The mixture A₅B₂C in a one-dimensional trap, with contact forces

Five bosons A of mass 1, two bosons B of mass 4 and one particle C of mass 4 move in ℝ, each with p²/2m + ½mx² (ħ = ω = 1). A pair at distance r has V = 0.1δ(r) for AA, V = −0.3δ(r) for AB, V = −0.4δ(r) for AC, V = 0 for BB and V = −0.3δ(r) for BC. E is the ground-state energy.

Bounds, including those on the pairs' levels, are rounded outwards (lower ones down, upper ones up). The gap and percentages come from the printed numbers.

The total mass is 5 + 8 + 4 = 17. Post's identity makes H − 1/2 a sum of pair terms ½wp² + ½kr² + V, with k = mm′/17 and w = (m + m′)²/(17mm′). For gδ(r) the lowest level is η√(wk), where 2Γ(¾ − η/2)/Γ(¼ − η/2) = −γ and γ = g/(w³k)^¼.
pair | number | k | w | √(wk) | γ | η | level ≥
AA | 10 | 1/17 | 4/17 | 0.1176 | 0.6010 | 0.7707 | 0.0906
AB | 10 | 4/17 | 25/68 | 0.2941 | −0.91232 | −0.2422 | −0.0713
AC | 5 | 4/17 | 25/68 | 0.2941 | −1.2164 | −0.6157 | −0.1811
BB | 1 | 16/17 | 4/17 | 0.47059 | 0 | 0.50000 | 0.2352
BC | 2 | 16/17 | 4/17 | 0.4706 | −0.9016 | −0.2303 | −0.1084
So E ≥ 0.5 + 10 × 0.0906 − 10 × 0.0713 − 5 × 0.1811 + 0.2352 − 2 × 0.1084 = −0.1941.

The internal kinetic energy of A₅ and B₂ can be reshared, since any normalized mix of pᵢ − P/N, pⱼ − P′/N′ and two species' relative momentum is conjugate to r, with P and P′ their total momenta. A share s from N bosons of total mass M gives like pairs w = 4s/M, and n unlike pairs √w = Σ√(s(N − 1)²/Mn) + √((M + M′)²/17MM′n). A gives 0.09 (was 5/17) to AA, 0.53 (was 8/17) to AB and 0.38 (was 4/17) to AC; B gives 0.47 (was 5/17) to AB, 0.15 (was 8/17) to BB and 0.38 (was 4/17) to BC (70 ms to optimize).
pair | w, rounded down | √(wk) | γ | η | level ≥
AA | 0.09 × 4/5 ≥ 0.072000 | 0.06508 | 1.461 | 0.9965 | 0.0648
AB | [√(0.53 × 8/25) + √(0.47 × 1/80) + √(169/6800)]² ≥ 0.41747 | 0.3134 | −0.8294 | −0.1526 | −0.0479
AC | [√(0.38 × 16/25) + √(81/1700)]² ≥ 0.50614 | 0.3451 | −0.9571 | −0.2926 | −0.1010
BB | 0.15 × 1/2 ≥ 0.075000 | 0.2657 | 0 | 0.5000 | 0.1328
BC | [√(0.38 × 1/16) + √(9/68)]² ≥ 0.26823 | 0.5024 | −0.8172 | −0.1399 | −0.0703
Now E ≥ 0.5 + 10 × 0.0648 − 10 × 0.0479 − 5 × 0.1010 + 0.1328 − 2 × 0.0703 = 0.1562.

From above take exp(−½Σar²), with a = 0.044 for AA, 0.41 for AB, 0.46 for AC, 1 for BB and 1.7 for BC. A pair has ⟨r²⟩ = (1/2)R and ⟨δ⟩ = 1/√(πR), where R is its resistance in a network of conductances a. Modes within A have stiffness 5 × 0.044 + 2 × 0.41 + 1 × 0.46 = 1.5 and within B have stiffness 5 × 0.41 + 2 × 1 + 1 × 1.7 = 5.75. Energies are rounded up.
pair | R | (1/4)a(1/m + 1/m′) | (1/4)kR | ⟨V⟩ | all such pairs
AA | 2/1.5 ≈ 1.333 | 0.0220 | 0.0197 | 0.0489 | 0.9060
AB | (4/5)/1.5 + (1/2)/5.75 + 1/5.472 ≈ 0.8030 | 0.1282 | 0.0473 | −0.1888 | −0.1330
AC | (4/5)/1.5 + 1/4.159 ≈ 0.7738 | 0.1438 | 0.0456 | −0.2565 | −0.3355
BB | 2/5.75 ≈ 0.3478 | 0.1250 | 0.0819 | 0 | 0.2069
BC | (1/2)/5.75 + 1/4.873 ≈ 0.2922 | 0.2125 | 0.0688 | −0.3131 | −0.0636
With the centre of mass, E ≤ 1.0808.

So 0.1562 ≤ E ≤ 1.0808. The gap 0.9246 is 22% of the trial state's Σ|⟨V⟩| = 4.29, and resharing closed 27% of Post's. Gaussians of the unrounded widths overshoot the reshared levels by totals of 0.1730 for AA, 0.3637 for AB, 0.2681 for AC, 0.0030 for BB and 0.1111 for BC, leaving 0.0057 for the trial state's extra kinetic energy and rounding. Attraction wins, as E is below the free 4. Without the trap this state has internal energy −0.536 or less, so some of the atoms bind by themselves.

Changing only AB gives:
V for AB | A's share to AB | Post | reshared | upper
0.3δ(r) | 0.28 | 3.073 | 3.474 | 4.324
−0.15δ(r) | 0.4 | 1.080 | 1.398 | 1.982
−0.6δ(r) | 0.713 | −4.180 | −3.007 | −0.996